Bose–Bose mixture on the hexagonal diamond lattice at filling 1/4 + 1/4

Each site of the infinite hexagonal diamond lattice (puckered honeycomb layers, joined by axial bonds) holds any number of bosons a and b, with n = n_a + n_b. A site has 3 layer bonds and 1 axial bond.
H = −Σ_layer K_ij − ½ Σ_axial K_ij + Σ u_i, with K_ij = a_i†a_j + ¼b_i†b_j + h.c. and u = 4n_a(n_a − 1) + 4n_b(n_b − 1) − 2n_a n_b.
Bound e, the lowest energy per site at mean density ⟨n_a⟩ = 1/4 and ⟨n_b⟩ = 1/4.

Bounds and percentage ranges are rounded outwards (lower ends down, upper ends up). Gaps and other percentages come from the printed numbers.

Anderson's bound writes H as a sum of overlapping cluster Hamiltonians h, each at least its lowest level. A chemical potential handles the density: replacing u by v = u + 3.5n_a + 2n_b shifts e by 1.375. Each h conserves N = Σ n, so small N can be diagonalized (levels at or near the minimum are rounded down, to certified floors). For the tail of large N, h is bounded by a sum of one-site floors, since K_ij ≤ κ_i + κ_j with κ = n_a + ¼n_b, and minimizing over the composition gives u ≥ (3/2)n² − 4n. Of the coefficients of n_a and n_b, the lower is used for n.
A layer bond has h = −K₁₂ + (2/7)(v₁ + v₂). On |a, b⟩, |ab, 0⟩ (symmetrized) it is [11/7, −5/4; −5/4, 1]. For N = 0…5 the lowest levels, with their (N_a, N_b), are 0, −0.0001 (1, 0), 0.003 (1, 1), 0.464 (1, 2), 0.732 (2, 2), 2.178 (3, 2). For whole n the floor is (3/7)n² − (8/7)n ≥ n − 18/7 on each end, so h ≥ N − 36/7, which is at least 0.8571 from N = 6 on.
An axial bond has 1/2 times the h of a layer bond.
So e ≥ −1.375 + 3/2 × (−0.0001) + 1/2 × (−0.0001) ≥ −1.376.

Trial states bound e from above. The best Gutzwiller product of one-site states that was found has probabilities P(0), P(1), … ≈ 0.604, 0.297, 0.095, 0.004, <0.001, … with |⟨a⟩| = 0.47 and |⟨b⟩| = 0.44. From its unrounded amplitudes, on-site energy −0.129 and hopping −0.956 give e ≤ −1.085. Products of clusters of 2 sites, holding 1/3 of the layer bonds, give −1.093. Those of 3 sites, holding 4/9 of the layer bonds, give −1.096.

In the table, a cluster's bonds first have equal weights within a class, each with its share of its ends. Then each u, n_a, n_b and bond gets its own weight. The chemical potential is optimized for every entry. Sectors up to the listed N (lower for a row's smaller clusters) are certified one by one, on symmetric states, which hold the lowest level by Perron–Frobenius. A star is all the bonds at one site. An asterisk means that the tail's floor is reached, so a higher N could do better. Gaps from the reweighted bounds to −1.096 are relative to T = 0.957, the size of the hopping energy in the cluster product.
clusters | sites | N ≤ | states in the largest sector | e ≥ (equal) | e ≥ (reweighted) | gap | seconds
bonds | 2, 2 | 18 | 50 | −1.372 | −1.372 | 29% | 1
pairs of adjacent bonds of one class + axial bonds | 3, 2 | 10 | 225 | −1.322 | −1.304 | 22% | 0.8
stars | 5 | 15 | 30640 | −1.222 | −1.213* | 12% | 43

For the stars, leaving the weights of n or of u unoptimized gives −1.219 or −1.215. With all weights free, also making equivalent sites agree on every P(n) up to n = 4 gives −1.211. Thus −1.211 ≤ e ≤ −1.096, and the Gutzwiller bound is too high by 1.1% to 14% of T.

With the hopping scaled by s, using reweighted pairs of adjacent bonds of one class + axial bonds:
s | e ≥ | Gutzwiller e ≤
1/4 | −0.589 | −0.501
1/2 | −0.798 | −0.640
3/4 | −1.045 | −0.852
5/4 | −1.569 | −1.328
3/2 | −1.836 | −1.577
2 | −2.376 | −2.086
As e is concave in s, the true hopping energy at s = 1 is at least (−2.376 + 1.096)/1 = −1.28 and at most (−1.096 + 0.589)/0.75 = −0.676.